Which types of cubic operator raise the lower bound

Example 1: cyanic acid, in 6-31G

Cyanic acid (CHNO, SMILES OC#N). Its nuclei are fixed at these points, in Å:
O 0.107 −1.095 0
C 0.009 0.178 0
N −0.024 1.319 0
H −0.746 −1.544 0
We keep 16 electrons in 26 localized RHF/6-31G orbitals, and freeze 6 core electrons. Filled in Hartree–Fock: 1 = sp(O), 2 = pz(O), 3 = σ(O–C), 4 = σ(O–H), 5 = σ(C–N), 6 = π(C–N), 7 = πz(C–N), 8 = sp(N). Empty: 9 = σ*(O–C), 10 = σ*(O–H), 11 = σ*(C–N), 12 = π*(C–N), 13 = πz*(C–N). Outer (empty, and beyond the valence shells): 14–17 = s, px, py, pz on O; 18–21 = s, px, py, pz on C; 22–25 = s, px, py, pz on N; 26 = s on H.

H is the Hamiltonian in these orbitals, defined by its integrals rounded to doubles, and E₀ is its lowest singlet energy, in this finite basis and not the continuum. Energies are in millihartree, measured from the Hartree–Fock energy, rounded to −167.63332 hartree. Hartree–Fock means the solution that our iterations reach, which need not be the lowest. Bounds are proved, rounding errors included, and other numbers are only computed. The bounds are rounded outwards, and the windows between them come from the printed numbers, as do percentages. A solve can stop short of its optimum, usually by under 0.1 millihartree, so two solves of the same program can differ slightly.

A lower bound L comes from a semidefinite program that writes H − L as a sum of squares, plus terms that vanish at this electron number and spin. The P, Q and G conditions supply the squares O†O in which O is a sum of terms a_p a_q (P), of terms a†_p a†_q (Q), or of terms a†_p a_q and a constant (G). The T2′ condition supplies (C + u)†(C + u) + (C + v)(C + v)†, whose three-body parts cancel. Here C is a sum of cubic terms a†_p a_q a_r, and u and v are sums of single annihilators. We use the doublet part of T2′, in which C has spin ½ and is a sum of terms E_pq a_r, where E_pq = a†_p↑ a_q↑ + a†_p↓ a_q↓. The dual program minimizes the energy over one- and two-electron density matrices that give the vanishing terms a zero mean and no allowed square a negative one. No real state need have these relaxed density matrices. A square's mean is a quadratic form in its coefficients, so each condition says that this form's matrix has no negative eigenvalue. To write it, we normal-order the terms with respect to Hartree–Fock, and count distinct products of spin-orbital operators as orthonormal.

An upper bound comes from a trial state, for which we try two or more choices of orbitals and starting point, suggested by a rough solve with T2′, and keep the most promising. Apart from the bound, we compute the state's second-order perturbation correction, from a random sample of its terms if there are too many to sum.

A selected-CI trial state of about 2 million determinants in localized orbitals gives E₀ ≤ −333.6, and second-order perturbation theory would lower its energy by 1.7. P, Q and G give E₀ ≥ −416.8, so the window between the bounds is 83.2 wide.

The whole T2′ matrix has rows for 26³ = 17576 index triples pqr. It gives E₀ ≥ −338.1, a window of 4.5. We now build it up by type, with u and v ranging over all orbitals. We sort the orbitals into classes: n = 1, 2, 8 (filled, on one atom); f = 3–7 (other filled); e = 9–26 (empty). A pattern such as e†ne stands for the terms a†_p a_q a_r with p in e, one of q and r in n and the other in e. Each round tries adding each of several patterns, and keeps the one that gains most. We stop after 11 rounds, or sooner if we have 94% of the whole matrix's gain or fewer than three candidates.

Before trying a change, we find the lowest and the fifth-lowest eigenvalue of the enlarged T2′ matrix at the present relaxed density matrices, in thousandths. A negative eigenvalue is a violation, and any above −0.05 is shown as 0.

We consider the patterns with a class for every index. A round's candidates are those that hold under 45% of all triples and would add something, counting as one any that would add the same triples. If that makes 20 or more, we cut them down to those that would add at least 10% to our triples, or at least 2% of all triples. If there are more than twelve candidates, we make a quick estimate of the lowest eigenvalue with each, and try the seven with the lowest estimates, and four others at random.

Round 1. We try 11 of the 18 candidates.
pattern | new triples | lowest eigenvalue | fifth
n†ne | 324 | −1.0 | 0
n†fe | 540 | −1.0 | 0
n†ee | 972 | −2.4 | 0
f†nn | 45 | 0 | 0
f†fe | 900 | −4.5 | −3.4
f†ee | 1620 | −8.9 | −0.7
e†nf | 540 | −0.1 | 0
e†ne | 1944 | −2.7 | −1.1
e†ff | 450 | −2.9 | 0
e†fe | 3240 | −6.0 | −4.2
e†ee | 5832 | −3.3 | −1.4
Gains (here and below, from the unrounded bounds), largest first: e†fe 5.8, f†ee 3.7, e†ee 1.0, f†fe 0.98, e†ff 0.64, e†ne 0.44, n†ee 0.21, n†ne 0.01, n†fe 0.01, f†nn 0.00, e†nf 0.00.
We add e†fe, which makes 3240 triples and gives E₀ ≥ −411.0, a window of 77.4.

Round 2, with e†fe. We try 11 of the 17 candidates.
pattern | new triples | lowest eigenvalue | fifth
n†nn | 27 | −3.6 | −0.2
n†nf | 90 | −3.8 | −1.9
n†ee | 972 | −7.1 | −2.5
f†nf | 150 | −4.2 | −1.4
f†ne | 540 | −1.3 | −0.7
f†ff | 125 | −4.2 | −1.7
f†fe | 900 | −2.1 | −1.7
f†ee | 1620 | −11.7 | −5.1
e†nn | 162 | −0.7 | −0.1
e†ne | 1944 | −6.8 | −3.9
e†ff | 450 | −3.5 | −1.1
Gains, largest first: f†ee 11.7, e†ne 10.8, n†ee 8.1, f†nf 2.1, e†ff 1.8, f†ff 1.7, n†nn 1.5, f†fe 1.5, n†nf 1.3, f†ne 0.72, e†nn 0.06.
We add f†ee, which makes 4860 triples and gives E₀ ≥ −399.3, a window of 65.7.

Round 3, with e†fe and f†ee. We try 11 of the 16 candidates.
pattern | new triples | lowest eigenvalue | fifth
n†nn | 27 | −6.9 | −0.3
n†nf | 90 | −4.2 | −2.1
n†ff | 75 | −4.4 | −2.0
n†fe | 540 | −2.6 | −0.8
n†ee | 972 | −12.8 | −5.2
f†nf | 150 | −5.5 | −1.2
f†ne | 540 | −1.2 | −0.8
f†ff | 125 | −2.7 | −1.4
e†ne | 1944 | −7.4 | −2.7
e†ff | 450 | −2.6 | −0.6
e†ee | 5832 | −3.7 | −2.1
Gains, largest first: n†ee 18.8, e†ne 14.3, e†ee 5.5, n†nn 4.3, f†nf 3.1, n†nf 2.1, n†ff 1.9, f†ff 1.6, e†ff 1.5, n†fe 1.3, f†ne 0.68.
We add n†ee, which makes 5832 triples and gives E₀ ≥ −380.5, a window of 46.9.

Round 4, with e†fe, f†ee and n†ee. We try 11 of the 15 candidates.
pattern | new triples | lowest eigenvalue | fifth
n†nn | 27 | −7.6 | −0.4
n†nf | 90 | −5.3 | −2.0
n†ne | 324 | −2.9 | −1.5
n†fe | 540 | −4.7 | −1.4
f†nf | 150 | −5.1 | −1.1
f†ne | 540 | −2.6 | −0.9
f†fe | 900 | −4.2 | −2.6
e†nn | 162 | −0.7 | −0.1
e†nf | 540 | −0.5 | −0.2
e†ne | 1944 | −7.4 | −1.5
e†ee | 5832 | −4.8 | −3.6
Gains, largest first: e†ee 9.3, e†ne 9.0, f†fe 3.9, n†fe 2.9, f†nf 2.9, n†ne 2.6, f†ne 1.6, n†nn 1.4, n†nf 1.3, e†nf 0.40, e†nn 0.15.
We add e†ee, which makes 11664 triples and gives E₀ ≥ −371.2, a window of 37.6.

Round 5, with e†fe, f†ee, n†ee and e†ee. We try 11 of the 14 candidates.
pattern | new triples | lowest eigenvalue | fifth
n†nn | 27 | −4.7 | −0.5
n†nf | 90 | −4.2 | −1.6
n†ne | 324 | −3.3 | −2.0
n†ff | 75 | −1.8 | −0.7
n†fe | 540 | −4.2 | −1.7
f†nn | 45 | −1.0 | −0.2
f†nf | 150 | −3.4 | −0.9
f†ne | 540 | −2.6 | −1.6
f†fe | 900 | −5.1 | −2.8
e†nn | 162 | −0.3 | −0.1
e†ne | 1944 | −5.7 | −1.3
Gains, largest first: e†ne 8.8, f†fe 7.1, n†fe 3.7, n†ne 2.9, f†ne 2.3, f†nf 2.2, n†nf 1.4, n†nn 1.1, n†ff 0.69, f†nn 0.51, e†nn 0.26.
We add e†ne, which makes 13608 triples and gives E₀ ≥ −362.4, a window of 28.8.

Round 6, with e†fe, f†ee, n†ee, e†ee and e†ne. We try 11 of the 13 candidates.
pattern | new triples | lowest eigenvalue | fifth
n†nn | 27 | −0.7 | −0.2
n†nf | 90 | −1.3 | −0.6
n†ne | 324 | −1.3 | −0.9
n†ff | 75 | −0.6 | −0.3
n†fe | 540 | −3.2 | −1.0
f†nn | 45 | −1.2 | −0.2
f†nf | 150 | −1.7 | −0.7
f†ne | 540 | −1.5 | −0.9
f†ff | 125 | −1.8 | −0.8
f†fe | 900 | −4.5 | −2.2
e†ff | 450 | −1.6 | −0.4
Gains, largest first: f†fe 6.1, n†fe 2.8, n†ne 2.7, e†ff 2.0, f†ne 1.9, f†ff 1.2, f†nf 1.1, n†nf 0.92, f†nn 0.61, n†ff 0.57, n†nn 0.44.
We add f†fe, which makes 14508 triples and gives E₀ ≥ −356.3, a window of 22.7.

Round 7, with e†fe, f†ee, n†ee, e†ee, e†ne and f†fe.
pattern | new triples | lowest eigenvalue | fifth
n†nn | 27 | −0.4 | −0.1
n†nf | 90 | −1.7 | −0.5
n†ne | 324 | −1.6 | −0.9
n†ff | 75 | −0.7 | −0.2
n†fe | 540 | −2.0 | −0.4
f†nn | 45 | −0.6 | −0.1
f†nf | 150 | −1.5 | −0.6
f†ne | 540 | −1.5 | −0.9
f†ff | 125 | −1.3 | −0.6
e†nn | 162 | −0.6 | −0.1
e†nf | 540 | −1.0 | −0.3
e†ff | 450 | −0.6 | −0.2
Gains, largest first: n†ne 2.9, f†ne 2.8, n†fe 2.2, e†nf 2.0, e†ff 1.4, f†nf 1.1, f†ff 1.0, n†nf 0.92, e†nn 0.61, f†nn 0.51, n†ff 0.48, n†nn 0.34.
We add n†ne, which makes 14832 triples and gives E₀ ≥ −353.4, a window of 19.8.

Round 8, with e†fe, f†ee, n†ee, e†ee, e†ne, f†fe and n†ne.
pattern | new triples | lowest eigenvalue | fifth
n†nn | 27 | −0.3 | −0.1
n†nf | 90 | −1.2 | −0.4
n†ff | 75 | −0.9 | −0.2
n†fe | 540 | −2.1 | −0.4
f†nn | 45 | −0.5 | −0.2
f†nf | 150 | −1.2 | −0.6
f†ne | 540 | −1.3 | −0.8
f†ff | 125 | −1.2 | −0.5
e†nn | 162 | −0.4 | −0.1
e†nf | 540 | −0.8 | −0.3
e†ff | 450 | −0.6 | −0.2
Gains, largest first: n†fe 2.7, f†ne 2.3, e†nf 2.0, e†ff 1.6, f†nf 1.2, n†nf 0.85, f†ff 0.85, e†nn 0.50, n†ff 0.49, f†nn 0.38, n†nn 0.29.
We add n†fe, which makes 15372 triples and gives E₀ ≥ −350.6, a window of 17.0.

Round 9, with e†fe, f†ee, n†ee, e†ee, e†ne, f†fe, n†ne and n†fe.
pattern | new triples | lowest eigenvalue | fifth
n†nn | 27 | −0.3 | −0.1
n†nf | 90 | −1.1 | −0.3
n†ff | 75 | −0.6 | −0.2
f†nn | 45 | −0.2 | −0.1
f†nf | 150 | −0.9 | −0.4
f†ne | 540 | −1.3 | −0.8
f†ff | 125 | −1.0 | −0.4
e†nn | 162 | −0.4 | −0.1
e†nf | 540 | −0.7 | −0.2
e†ff | 450 | −0.5 | −0.2
Gains, largest first: f†ne 2.3, e†nf 2.0, e†ff 1.6, f†nf 0.88, f†ff 0.80, n†nf 0.75, e†nn 0.54, n†ff 0.52, n†nn 0.32, f†nn 0.16.
We add f†ne, which makes 15912 triples and gives E₀ ≥ −348.3, a window of 14.7.

Round 10, with e†fe, f†ee, n†ee, e†ee, e†ne, f†fe, n†ne, n†fe and f†ne.
pattern | new triples | lowest eigenvalue | fifth
n†nn | 27 | −0.3 | −0.1
n†nf | 90 | −1.0 | −0.2
n†ff | 75 | −0.6 | −0.1
f†nn | 45 | −0.2 | 0
f†nf | 150 | −0.9 | −0.4
f†ff | 125 | −1.0 | −0.4
e†nn | 162 | −0.3 | −0.1
e†nf | 540 | −0.3 | −0.2
e†ff | 450 | −0.5 | −0.2
Gains, largest first: e†ff 1.8, e†nf 1.5, f†ff 0.97, f†nf 0.89, e†nn 0.64, n†nf 0.62, n†nn 0.30, n†ff 0.30, f†nn 0.11.
We add e†ff, which makes 16362 triples and gives E₀ ≥ −346.4, a window of 12.8.

Round 11, with e†fe, f†ee, n†ee, e†ee, e†ne, f†fe, n†ne, n†fe, f†ne and e†ff.
pattern | new triples | lowest eigenvalue | fifth
n†nn | 27 | −0.3 | −0.1
n†nf | 90 | −0.7 | −0.3
n†ff | 75 | −0.7 | −0.1
f†nn | 45 | −0.1 | −0.1
f†nf | 150 | −0.8 | −0.3
f†ff | 125 | −1.1 | −0.5
e†nn | 162 | −0.3 | −0.2
e†nf | 540 | −0.7 | −0.4
Gains, largest first: e†nf 3.3, f†ff 0.96, f†nf 0.84, e†nn 0.75, n†nf 0.57, n†ff 0.28, n†nn 0.25, f†nn 0.08.
We add e†nf, which makes 16902 triples and gives E₀ ≥ −343.1, a window of 9.5.

So 96% of the triples gain 73.7 of the possible 78.7, or 94%.

Example 2: acrylonitrile with its C2–C3 bond stretched to 3.45 Å, in 6-31G

The definitions and methods carry over from above, with every symbol now referring to this example.

Acrylonitrile (C₃H₃N, SMILES C=CC#N, with its heavy atoms numbered from the left), with its C2–C3 bond stretched from 1.41 to 3.45 Å. Its nuclei are fixed at these points, in Å:
C1 0.08 −2.492 0
C2 −0.783 −1.483 0
C3 0.224 1.817 0
N 0.548 2.917 0
H5 1.145 −2.324 0
H6 −0.252 −3.516 0
H7 −1.854 −1.636 0
We keep 20 electrons in 38 localized RHF/6-31G orbitals, and freeze 8 core electrons. Filled in Hartree–Fock: 1 = σ(C1–C2), 2 = πz(C1–C2), 3 = σ(C1–H5), 4 = σ(C1–H6), 5 = σ(C2–C3), 6 = σ(C2–H7), 7 = σ(C3–N), 8 = π(C3–N), 9 = πz(C3–N), 10 = sp(N). Empty: 11 = σ*(C1–C2), 12 = πz*(C1–C2), 13 = σ*(C1–H5), 14 = σ*(C1–H6), 15 = σ*(C2–C3), 16 = σ*(C2–H7), 17 = σ*(C3–N), 18 = π*(C3–N), 19 = πz*(C3–N). Outer (empty, and beyond the valence shells): 20–23 = s, px, py, pz on C1; 24–27 = s, px, py, pz on C2; 28–31 = s, px, py, pz on C3; 32–35 = s, px, py, pz on N; 36 = s on H5; 37 = s on H6; 38 = s on H7.

Energies are in millihartree, measured from the Hartree–Fock energy, rounded to −169.39737 hartree.

A selected-CI trial state of about 500,000 determinants in natural orbitals gives E₀ ≤ −492.7, and second-order perturbation theory would lower its energy by 21.6. P, Q and G give E₀ ≥ −649.0, so the window between the bounds is 156.3 wide.

The whole T2′ matrix has rows for 38³ = 54872 index triples pqr. It gives E₀ ≥ −523.9, a window of 31.2. We now build it up by type, with u and v ranging over all orbitals. We sort the orbitals into classes: n = 10 (filled, on one atom); f = 1–9 (other filled); e = 11–19 (empty valence); o = 20–38 (outer). A pattern such as o†no stands for the terms a†_p a_q a_r with p in o, one of q and r in n and the other in o, and ∗ is any orbital. Each round tries adding each of several patterns, and keeps the one that gains most per new triple.

We consider the patterns with at most one ∗. If there are more than twelve candidates, we make a quick estimate of the lowest eigenvalue with each, and try the seven with the lowest ratio of that to (new triples)^0.6, and four others at random.

Round 1. We try 11 of the 66 candidates.
pattern | new triples | lowest eigenvalue | fifth
f†ff | 729 | −6.1 | −2.6
f†ee | 729 | −9.6 | 0
f†e∗ | 5427 | −21.9 | −10.3
e†nf | 162 | 0 | 0
e†ff | 729 | −15.5 | −2.8
e†fe | 1458 | −14.7 | −11.5
e†fo | 3078 | −2.5 | −2.0
e†f∗ | 5427 | −27.5 | −14.8
o†ff | 1539 | −0.2 | 0
∗†ff | 3078 | −22.8 | −8.8
∗†fo | 12996 | −2.5 | −2.2
Gains (here and below, from the unrounded bounds), largest first: e†f∗ 18.7, f†e∗ 14.5, ∗†ff 13.7, e†fe 4.3, e†ff 3.1, f†ee 1.9, f†ff 0.07, o†ff 0.02, e†nf 0.01, e†fo 0.00, ∗†fo 0.00.
We add ∗†ff, which makes 3078 triples and gives E₀ ≥ −635.2, a window of 142.5.

Round 2, with ∗†ff. We try 11 of the 46 candidates.
pattern | new triples | lowest eigenvalue | fifth
n†f∗ | 522 | −12.8 | −2.9
n†eo | 342 | −0.7 | 0
f†n∗ | 675 | −14.5 | −4.6
f†fe | 1458 | −23.0 | −7.7
e†n∗ | 675 | −13.2 | −4.4
e†fe | 1458 | −25.1 | −12.4
e†ee | 729 | −15.3 | −6.1
e†o∗ | 9747 | −5.1 | −3.8
o†oo | 6859 | −0.9 | −0.6
∗†nf | 684 | −17.0 | −5.2
∗†oo | 13718 | −2.4 | −1.3
Gains, largest first: e†fe 21.5, f†fe 14.7, ∗†nf 10.4, e†ee 8.3, e†o∗ 7.2, e†n∗ 6.7, f†n∗ 3.9, n†f∗ 3.4, ∗†oo 2.7, o†oo 1.7, n†eo 0.07.
We add ∗†nf, which makes 3762 triples and gives E₀ ≥ −624.8, a window of 132.1.

Round 3, with ∗†ff and ∗†nf. We try 11 of the 38 candidates.
pattern | new triples | lowest eigenvalue | fifth
f†n∗ | 513 | −6.4 | −0.7
f†fe | 1458 | −23.6 | −7.6
f†ee | 729 | −11.4 | −3.2
f†eo | 3078 | −1.7 | −0.6
e†n∗ | 513 | −9.2 | −2.6
e†fe | 1458 | −22.4 | −15.4
e†ee | 729 | −17.1 | −6.6
o†fe | 3078 | −4.5 | −3.2
o†f∗ | 9576 | −5.3 | −4.1
∗†ne | 684 | −10.3 | −3.4
∗†fe | 6156 | −31.8 | −20.2
Gains, largest first: ∗†fe 46.4, e†fe 21.7, o†f∗ 14.7, f†fe 13.9, o†fe 10.4, e†ee 8.5, e†n∗ 4.8, f†ee 4.4, ∗†ne 4.2, f†n∗ 1.3, f†eo 0.43.
We add e†fe, which makes 5220 triples and gives E₀ ≥ −603.1, a window of 110.4.

Round 4, with ∗†ff, ∗†nf and e†fe. We try 11 of the 33 candidates.
pattern | new triples | lowest eigenvalue | fifth
n†e∗ | 603 | −10.7 | −4.9
f†fe | 1458 | −17.2 | −10.3
f†ee | 729 | −14.2 | −5.0
f†e∗ | 5427 | −25.9 | −18.3
e†ee | 729 | −8.3 | −3.7
e†e∗ | 3969 | −10.0 | −6.5
o†fe | 3078 | −5.3 | −2.4
o†f∗ | 9576 | −5.6 | −3.8
o†eo | 6498 | −8.5 | −2.5
∗†ne | 684 | −11.2 | −5.3
∗†ee | 3078 | −18.4 | −8.7
Gains, largest first: f†e∗ 21.9, o†f∗ 21.3, ∗†ee 13.1, o†fe 12.6, f†fe 10.2, e†e∗ 9.4, o†eo 6.0, f†ee 5.1, e†ee 5.1, ∗†ne 5.0, n†e∗ 4.5.
We add n†e∗, which makes 5823 triples and gives E₀ ≥ −598.6, a window of 105.9.

Round 5, with ∗†ff, ∗†nf, e†fe and n†e∗. We try 11 of the 32 candidates.
pattern | new triples | lowest eigenvalue | fifth
f†fe | 1458 | −14.2 | −10.6
f†fo | 3078 | −1.1 | −0.8
f†ee | 729 | −12.9 | −4.8
f†e∗ | 5427 | −24.0 | −15.1
e†ee | 729 | −5.4 | −3.2
e†eo | 3078 | −1.8 | −1.2
o†n∗ | 1083 | −3.7 | −1.4
o†e∗ | 11457 | −8.1 | −5.1
∗†ne | 666 | −7.6 | −4.0
∗†fe | 4536 | −15.5 | −11.5
∗†ee | 2997 | −17.0 | −6.6
Gains, largest first: o†e∗ 24.0, ∗†fe 23.9, f†e∗ 21.1, ∗†ee 12.1, f†fe 9.8, f†ee 5.2, e†ee 4.1, o†n∗ 3.9, ∗†ne 3.3, f†fo 3.1, e†eo 3.0.
We add f†ee, which makes 6552 triples and gives E₀ ≥ −593.4, a window of 100.7.

Round 6, with ∗†ff, ∗†nf, e†fe, n†e∗ and f†ee. We try 11 of the 31 candidates.
pattern | new triples | lowest eigenvalue | fifth
f†fe | 1458 | −12.6 | −6.9
f†f∗ | 4536 | −13.4 | −7.4
f†e∗ | 4698 | −15.9 | −8.6
e†ee | 729 | −8.5 | −2.8
e†eo | 3078 | −1.5 | −1.1
o†n∗ | 1083 | −3.8 | −1.4
o†fo | 6498 | −3.8 | −3.0
∗†ne | 666 | −7.9 | −4.2
∗†no | 1444 | −4.6 | −1.6
∗†fe | 4536 | −13.4 | −7.9
∗†ee | 2268 | −9.0 | −3.8
Gains, largest first: ∗†fe 23.1, f†e∗ 15.9, f†f∗ 12.6, o†fo 12.5, f†fe 9.4, ∗†ee 6.9, e†ee 4.5, o†n∗ 4.1, ∗†ne 3.5, ∗†no 3.4, e†eo 3.1.
We add f†fe, which makes 8010 triples and gives E₀ ≥ −584.1, a window of 91.4.

Round 7, with ∗†ff, ∗†nf, e†fe, n†e∗, f†ee and f†fe. We try 11 of the 24 candidates.
pattern | new triples | lowest eigenvalue | fifth
f†fo | 3078 | −1.8 | −0.9
f†e∗ | 3240 | −6.3 | −2.5
e†fo | 3078 | −7.3 | −2.1
e†e∗ | 3969 | −7.2 | −4.7
e†o∗ | 9747 | −9.4 | −3.2
o†n∗ | 1083 | −4.9 | −1.4
o†fe | 3078 | −5.8 | −2.4
o†eo | 6498 | −2.6 | −2.2
o†e∗ | 11457 | −6.9 | −4.1
∗†no | 1444 | −6.4 | −2.1
∗†ee | 2268 | −6.4 | −4.0
Gains, largest first: o†e∗ 24.3, o†fe 13.7, e†o∗ 13.1, e†e∗ 7.5, e†fo 7.2, f†e∗ 6.5, ∗†ee 5.9, o†eo 5.6, o†n∗ 4.5, ∗†no 3.7, f†fo 3.3.
We add o†fe, which makes 11088 triples and gives E₀ ≥ −570.3, a window of 77.6.

Round 8, with ∗†ff, ∗†nf, e†fe, n†e∗, f†ee, f†fe and o†fe. We try 11 of the 21 candidates.
pattern | new triples | lowest eigenvalue | fifth
f†fo | 3078 | −1.8 | −0.6
f†eo | 3078 | −4.1 | −1.9
f†e∗ | 3240 | −5.6 | −2.0
e†fo | 3078 | −6.2 | −1.9
e†eo | 3078 | −1.2 | −0.6
e†e∗ | 3969 | −6.7 | −3.7
o†ee | 1539 | −3.4 | −1.8
o†o∗ | 20577 | −7.2 | −3.9
∗†no | 1444 | −5.8 | −1.9
∗†fo | 12996 | −9.4 | −4.5
∗†ee | 2268 | −6.0 | −3.6
Gains, largest first: o†o∗ 22.0, ∗†fo 20.7, ∗†ee 7.6, e†fo 7.4, e†e∗ 7.4, f†e∗ 6.2, f†eo 5.3, o†ee 4.3, ∗†no 4.0, f†fo 2.5, e†eo 2.5.
We add ∗†ee, which makes 13356 triples and gives E₀ ≥ −562.7, a window of 70.0.

Round 9, with ∗†ff, ∗†nf, e†fe, n†e∗, f†ee, f†fe, o†fe and ∗†ee. We try 11 of the 19 candidates.
pattern | new triples | lowest eigenvalue | fifth
f†eo | 3078 | −3.8 | −1.7
f†e∗ | 3240 | −5.1 | −1.9
f†oo | 3249 | −1.8 | −1.4
f†o∗ | 9747 | −7.1 | −4.1
e†fo | 3078 | −5.6 | −1.6
e†e∗ | 3240 | −4.6 | −1.2
e†oo | 3249 | −1.1 | −0.2
e†o∗ | 9747 | −8.0 | −2.1
o†oo | 6859 | −1.5 | −0.7
∗†no | 1444 | −5.6 | −1.8
∗†fo | 12996 | −8.8 | −4.1
Gains, largest first: ∗†fo 20.0, f†o∗ 14.5, e†o∗ 10.5, e†fo 7.0, f†e∗ 6.4, f†eo 5.5, ∗†no 4.1, f†oo 3.9, e†e∗ 3.7, o†oo 2.7, e†oo 1.2.
We add ∗†no, which makes 14800 triples and gives E₀ ≥ −558.5, a window of 65.8.

Round 10, with ∗†ff, ∗†nf, e†fe, n†e∗, f†ee, f†fe, o†fe, ∗†ee and ∗†no. We try 11 of the 18 candidates.
pattern | new triples | lowest eigenvalue | fifth
f†fo | 3078 | −0.5 | −0.4
f†eo | 3078 | −2.9 | −1.4
f†e∗ | 3240 | −3.3 | −1.7
f†o∗ | 9405 | −5.1 | −3.5
e†fo | 3078 | −2.9 | −1.4
e†e∗ | 3240 | −2.5 | −1.2
e†o∗ | 9405 | −4.1 | −1.7
o†fo | 6498 | −3.8 | −2.6
o†eo | 6498 | −2.9 | −1.7
o†e∗ | 6840 | −3.0 | −1.8
∗†fo | 12996 | −5.3 | −3.3
Gains, largest first: ∗†fo 18.7, f†o∗ 12.8, o†fo 12.3, e†o∗ 9.3, o†e∗ 7.0, e†fo 6.6, f†e∗ 6.2, o†eo 5.6, f†eo 5.2, e†e∗ 3.6, f†fo 2.2.
We add e†fo, which makes 17878 triples and gives E₀ ≥ −551.9, a window of 59.2.

Round 11, with ∗†ff, ∗†nf, e†fe, n†e∗, f†ee, f†fe, o†fe, ∗†ee, ∗†no and e†fo. We try 11 of the 17 candidates.
pattern | new triples | lowest eigenvalue | fifth
f†fo | 3078 | −0.6 | −0.4
f†e∗ | 3240 | −1.9 | −0.9
f†oo | 3249 | −1.3 | −0.9
f†o∗ | 9405 | −2.9 | −2.1
e†eo | 3078 | −1.1 | −0.3
e†e∗ | 3240 | −2.3 | −1.3
o†fo | 6498 | −3.2 | −2.3
o†eo | 6498 | −2.5 | −1.5
o†e∗ | 6840 | −2.6 | −1.5
o†oo | 6859 | −1.0 | −0.6
∗†fo | 9918 | −3.4 | −2.5
Gains, largest first: ∗†fo 12.1, o†fo 10.4, f†o∗ 9.4, o†e∗ 6.0, o†eo 4.6, f†e∗ 3.7, e†e∗ 3.4, f†oo 3.2, o†oo 2.6, f†fo 2.2, e†eo 1.7.
We add o†fo, which makes 24376 triples and gives E₀ ≥ −541.6, a window of 48.9.

So 44% of the triples gain 107.4 of the possible 125.1, or 86%.

Example 3: fulminic acid with its C–N bond stretched to 1.30 Å, in 6-31G*

The definitions and methods carry over from above, with every symbol now referring to this example.

Fulminic acid (CHNO, SMILES C#[N+][O-]), with its C–N bond stretched from 1.15 to 1.30 Å. Its nuclei are fixed at these points, in Å:
C 0 0 1.267
N 0 0 −0.033
O 0 0 −1.211
H 0 0 2.31
We keep 16 electrons in 41 localized RHF/6-31G* orbitals, and freeze 6 core electrons. Filled in Hartree–Fock: 1 = σ(C–N), 2 = πx(C–N), 3 = πy(C–N), 4 = σ(C–H), 5 = σ(N–O), 6 = s(O), 7 = px(O), 8 = py(O). Empty: 9 = σ*(C–N), 10 = πx*(C–N–O), 11 = πy*(C–N–O), 12 = σ*(C–H), 13 = σ*(N–O). Outer (empty, and beyond the valence shells): 14–22 = s, px, py, pz, dxy, dyz, dz², dxz, dx²−y² on C; 23–31 = s, px, py, pz, dxy, dyz, dz², dxz, dx²−y² on N; 32–40 = s, px, py, pz, dxy, dyz, dz², dxz, dx²−y² on O; 41 = s on H.

Energies are in millihartree, measured from the Hartree–Fock energy, rounded to −167.57080 hartree.

A selected-CI trial state of about 1 million determinants in localized orbitals gives E₀ ≤ −515.3, and second-order perturbation theory would lower its energy by 14.1. P, Q and G give E₀ ≥ −687.9, so the window between the bounds is 172.6 wide.

The whole T2′ matrix has rows for 41³ = 68921 index triples pqr. It gives E₀ ≥ −537.9, a window of 22.6. We now build it up by type, with u and v ranging over all orbitals. We sort the orbitals into classes: c = 2, 3, 7, 8, 10, 11 (most correlated, with an occupation in the trial state more than 0.06 from Hartree–Fock's); f = 1, 4–6 (other filled); e = 9, 12–41 (other empty). A pattern such as e†ce stands for the terms a†_p a_q a_r with p in e, one of q and r in c and the other in e, and ∗ is any orbital. Each round tries adding each of several patterns, and keeps the one that gains most.

We consider the patterns with at most one ∗. If there are more than twelve candidates, we make a quick estimate of the lowest eigenvalue with each, and try the seven with the lowest estimates, and four others at random.

Round 1. We try 11 of the 31 candidates.
pattern | new triples | lowest eigenvalue | fifth
c†cc | 216 | −14.5 | −7.9
c†ce | 2232 | −2.8 | 0
c†c∗ | 2736 | −16.1 | −10.3
c†e∗ | 9486 | −9.7 | −3.4
f†c∗ | 1824 | −4.8 | −3.3
f†fe | 992 | −3.4 | −1.0
f†e∗ | 6324 | −4.2 | −1.9
∗†cc | 1476 | −16.3 | −9.0
∗†cf | 1968 | −4.7 | −2.0
∗†ce | 15252 | −7.6 | −3.3
∗†ff | 656 | −1.2 | 0
Gains (here and below, from the unrounded bounds), largest first: ∗†ce 8.1, c†e∗ 4.0, c†c∗ 3.9, ∗†cc 1.5, c†cc 0.75, f†c∗ 0.65, f†e∗ 0.63, ∗†cf 0.38, f†fe 0.25, c†ce 0.10, ∗†ff 0.00.
We add ∗†ce, which makes 15252 triples and gives E₀ ≥ −679.9, a window of 164.6.

Round 2, with ∗†ce. We try 11 of the 14 candidates.
pattern | new triples | lowest eigenvalue | fifth
c†f∗ | 1872 | −7.6 | −5.5
c†e∗ | 7254 | −6.0 | −3.2
f†ee | 3844 | −9.6 | −0.6
f†e∗ | 4836 | −10.7 | −4.6
e†cf | 1488 | −2.6 | −1.7
e†c∗ | 2604 | −4.7 | −3.5
e†fe | 7688 | −8.0 | −1.4
e†f∗ | 9672 | −8.3 | −5.7
e†ee | 29791 | −3.7 | −2.2
∗†cc | 1476 | −23.1 | −17.7
∗†fe | 10168 | −9.1 | −6.0
Gains, largest first: e†f∗ 38.5, ∗†fe 30.9, e†fe 25.1, ∗†cc 19.9, f†e∗ 16.7, e†ee 14.0, f†ee 13.7, c†f∗ 12.2, e†c∗ 12.2, c†e∗ 10.8, e†cf 4.1.
We add e†f∗, which makes 24924 triples and gives E₀ ≥ −641.4, a window of 126.1.

Round 3, with ∗†ce and e†f∗.
pattern | new triples | lowest eigenvalue | fifth
c†fe | 1488 | −1.3 | −0.9
c†f∗ | 1872 | −6.6 | −5.0
c†ee | 5766 | −2.3 | −0.6
c†e∗ | 7254 | −3.5 | −1.3
f†ee | 3844 | −3.2 | −0.7
f†e∗ | 4836 | −4.3 | −1.8
e†ee | 29791 | −2.7 | −1.6
∗†cc | 1476 | −23.0 | −15.1
∗†fe | 2480 | −2.4 | −1.4
Gains, largest first: ∗†cc 43.0, c†f∗ 19.9, e†ee 13.7, f†e∗ 12.8, c†e∗ 11.1, f†ee 9.7, ∗†fe 7.2, c†ee 7.1, c†fe 3.9.
We add ∗†cc, which makes 26400 triples and gives E₀ ≥ −598.4, a window of 83.1.

Round 4, with ∗†ce, e†f∗ and ∗†cc. We try 11 of the 16 candidates.
pattern | new triples | lowest eigenvalue | fifth
c†cf | 288 | −8.0 | −2.0
c†f∗ | 1872 | −8.1 | −2.4
c†ee | 5766 | −1.9 | −0.8
f†cf | 192 | −6.1 | −4.1
f†ff | 64 | −4.3 | −1.0
f†f∗ | 1248 | −6.3 | −4.7
f†ee | 3844 | −4.0 | −0.5
f†e∗ | 4836 | −4.7 | −2.1
e†ee | 29791 | −2.7 | −0.7
∗†cf | 480 | −8.0 | −5.3
∗†ff | 160 | −4.3 | −1.0
Gains, largest first: c†f∗ 40.5, ∗†cf 32.4, c†cf 27.5, f†f∗ 15.3, f†e∗ 13.8, ∗†ff 9.7, f†ee 8.3, f†cf 7.1, e†ee 6.4, c†ee 6.3, f†ff 3.4.
We add c†f∗, which makes 28272 triples and gives E₀ ≥ −557.9, a window of 42.6.

Round 5, with ∗†ce, e†f∗, ∗†cc and c†f∗.
pattern | new triples | lowest eigenvalue | fifth
c†ee | 5766 | −0.6 | −0.2
f†cf | 192 | −1.4 | −0.7
f†ff | 64 | −2.3 | −0.8
f†fe | 992 | −1.1 | −0.6
f†f∗ | 1248 | −2.8 | −1.5
f†ee | 3844 | −2.1 | −0.3
f†e∗ | 4836 | −2.9 | −1.1
e†ee | 29791 | −2.6 | −0.8
Gains, largest first: f†f∗ 7.7, f†e∗ 6.8, f†ee 4.8, e†ee 4.6, f†cf 3.5, c†ee 2.8, f†ff 2.6, f†fe 2.2.
We add f†f∗, which makes 29520 triples and gives E₀ ≥ −550.2, a window of 34.9.

Round 6, with ∗†ce, e†f∗, ∗†cc, c†f∗ and f†f∗.
pattern | new triples | lowest eigenvalue | fifth
c†ee | 5766 | −0.6 | −0.2
f†ee | 3844 | −1.3 | −0.2
e†ee | 29791 | −1.6 | −0.6
Gains, largest first: f†ee 3.8, e†ee 3.2, c†ee 2.8.
We add f†ee, which makes 33364 triples and gives E₀ ≥ −546.4, a window of 31.1.

So 48% of the triples gain 141.5 of the possible 150.0, or 94%.

Example 4: nitrosamine with its N2–O bond stretched to 1.40 Å, in 6-31G

The definitions and methods carry over from above, with every symbol now referring to this example.

Nitrosamine (H₂N₂O, SMILES NN=O, with its heavy atoms numbered from the left), with its N2–O bond stretched from 1.22 to 1.40 Å. Its nuclei are fixed at these points, in Å:
N1 0.104 −1.061 0
N2 −0.522 0.086 0
O 0.281 1.232 0
H4 1.124 −1.128 0
H5 −0.454 −1.9 0
We keep 18 electrons in 28 localized RHF/6-31G orbitals, and freeze 6 core electrons. Filled in Hartree–Fock: 1 = σ(N1–N2), 2 = πz(N1–N2), 3 = σ(N1–H4), 4 = σ(N1–H5), 5 = sp(N2), 6 = σ(N2–O), 7 = πz(N2–O), 8 = s(O), 9 = p(O). Empty: 10 = σ*(N1–N2), 11 = πz*(N1–N2–O), 12 = σ*(N1–H4), 13 = σ*(N1–H5), 14 = σ*(N2–O). Outer (empty, and beyond the valence shells): 15–18 = s, px, py, pz on N1; 19–22 = s, px, py, pz on N2; 23–26 = s, px, py, pz on O; 27 = s on H4; 28 = s on H5.

Energies are in millihartree, measured from the Hartree–Fock energy, rounded to −184.70128 hartree.

A selected-CI trial state of about 500,000 determinants in localized orbitals gives E₀ ≤ −391.3, and second-order perturbation theory would lower its energy by 8.2. P, Q and G give E₀ ≥ −513.7, so the window between the bounds is 122.4 wide.

The whole T2′ matrix has rows for 28³ = 21952 index triples pqr. It gives E₀ ≥ −405.2, a window of 13.9. We now build it up by type, with u and v ranging over all orbitals. We sort the orbitals into classes: f = 1–9 (filled); e = 10–14 (empty valence); o = 15–28 (outer). A pattern such as o†fo stands for the terms a†_p a_q a_r with p in o, one of q and r in f and the other in o, and ∗ is any orbital. Each round tries adding each of several patterns, and keeps the one that gains most.

We consider the patterns with at most one ∗. If there are more than twelve candidates, we make a quick estimate of the lowest eigenvalue with each, and try the seven with the lowest estimates, and four others at random.

Round 1. We try 11 of the 33 candidates.
pattern | new triples | lowest eigenvalue | fifth
f†ff | 729 | −5.5 | −2.3
f†fe | 810 | −9.2 | −5.1
f†f∗ | 3807 | −14.2 | −9.3
f†e∗ | 2295 | −20.1 | −12.9
e†ff | 405 | −11.7 | −0.2
e†f∗ | 2115 | −14.4 | −7.4
e†e∗ | 1275 | −6.5 | −3.6
o†f∗ | 5922 | −3.1 | −2.1
o†eo | 1960 | 0 | 0
∗†ff | 2268 | −22.9 | −10.6
∗†fe | 2520 | −11.7 | −7.6
Gains (here and below, from the unrounded bounds), largest first: ∗†ff 29.6, f†e∗ 19.8, f†f∗ 14.2, e†f∗ 10.5, ∗†fe 7.7, f†fe 3.6, o†f∗ 3.6, e†ff 2.6, e†e∗ 1.7, f†ff 0.34, o†eo 0.00.
We add ∗†ff, which makes 2268 triples and gives E₀ ≥ −484.1, a window of 92.8.

Round 2, with ∗†ff. We try 11 of the 27 candidates.
pattern | new triples | lowest eigenvalue | fifth
f†fe | 810 | −15.3 | −7.5
f†f∗ | 3078 | −16.7 | −8.9
f†e∗ | 2295 | −15.9 | −13.1
e†fe | 450 | −8.4 | −6.7
e†f∗ | 1710 | −11.3 | −8.5
e†e∗ | 1275 | −14.4 | −9.7
e†o∗ | 2940 | −6.9 | −3.8
o†fo | 3528 | −5.4 | −3.6
o†f∗ | 4788 | −8.9 | −5.4
o†e∗ | 3570 | −11.0 | −4.8
∗†fe | 2520 | −21.8 | −12.1
Gains, largest first: ∗†fe 32.0, f†e∗ 25.9, o†f∗ 21.6, e†f∗ 19.6, f†f∗ 19.5, o†e∗ 16.5, e†e∗ 15.1, f†fe 11.3, e†fe 10.4, o†fo 8.6, e†o∗ 8.5.
We add ∗†fe, which makes 4788 triples and gives E₀ ≥ −452.0, a window of 60.7.

Round 3, with ∗†ff and ∗†fe. We try 11 of the 19 candidates.
pattern | new triples | lowest eigenvalue | fifth
f†e∗ | 1485 | −7.7 | −3.7
f†o∗ | 5292 | −7.3 | −4.1
e†e∗ | 825 | −2.8 | −1.1
e†oo | 980 | −0.6 | −0.2
e†o∗ | 2940 | −4.1 | −2.4
o†fo | 3528 | −6.3 | −4.2
o†eo | 1960 | −5.3 | −2.6
o†e∗ | 2310 | −5.6 | −3.3
o†o∗ | 8232 | −7.0 | −5.7
∗†fo | 7056 | −7.7 | −5.0
∗†eo | 3920 | −5.9 | −3.4
Gains, largest first: ∗†fo 28.0, o†o∗ 23.4, f†o∗ 19.1, o†fo 17.8, ∗†eo 12.9, e†o∗ 12.6, f†e∗ 11.9, o†e∗ 9.1, o†eo 6.3, e†e∗ 3.1, e†oo 1.1.
We add ∗†fo, which makes 11844 triples and gives E₀ ≥ −424.0, a window of 32.7.

Round 4, with ∗†ff, ∗†fe and ∗†fo. We try 11 of the 18 candidates.
pattern | new triples | lowest eigenvalue | fifth
f†ee | 225 | −3.6 | −1.6
f†e∗ | 1485 | −4.6 | −2.5
f†o∗ | 3024 | −1.2 | −0.8
e†eo | 700 | −0.5 | −0.2
e†e∗ | 825 | −1.8 | −0.6
o†ee | 350 | −1.4 | −1.1
o†e∗ | 2310 | −2.4 | −1.5
o†oo | 2744 | −0.7 | −0.4
o†o∗ | 4704 | −2.0 | −1.0
∗†ee | 700 | −4.1 | −2.3
∗†eo | 3920 | −2.2 | −1.1
Gains, largest first: f†e∗ 10.7, ∗†ee 9.5, f†ee 6.7, ∗†eo 5.6, f†o∗ 4.5, o†e∗ 4.3, o†o∗ 3.8, e†e∗ 2.2, o†ee 1.8, o†oo 1.4, e†eo 1.3.
We add f†e∗, which makes 13329 triples and gives E₀ ≥ −413.3, a window of 22.0.

Round 5, with ∗†ff, ∗†fe, ∗†fo and f†e∗. We try 11 of the 14 candidates.
pattern | new triples | lowest eigenvalue | fifth
f†oo | 1764 | −0.6 | −0.3
e†ee | 125 | −1.9 | −0.4
e†eo | 700 | −0.4 | −0.2
e†e∗ | 825 | −2.2 | −0.5
e†oo | 980 | −0.2 | 0
e†o∗ | 1680 | −0.6 | −0.2
o†ee | 350 | −1.7 | −0.9
o†e∗ | 2310 | −1.9 | −1.1
o†o∗ | 4704 | −1.1 | −0.6
∗†ee | 475 | −2.5 | −1.2
∗†eo | 2660 | −1.3 | −0.7
Gains, largest first: o†e∗ 3.7, o†o∗ 3.0, ∗†eo 2.9, ∗†ee 2.8, e†e∗ 2.3, f†oo 2.0, o†ee 1.7, e†o∗ 1.6, e†ee 1.3, e†eo 1.2, e†oo 0.46.
We add o†e∗, which makes 15639 triples and gives E₀ ≥ −409.7, a window of 18.4.

So 71% of the triples gain 104.0 of the possible 108.5, or 96%.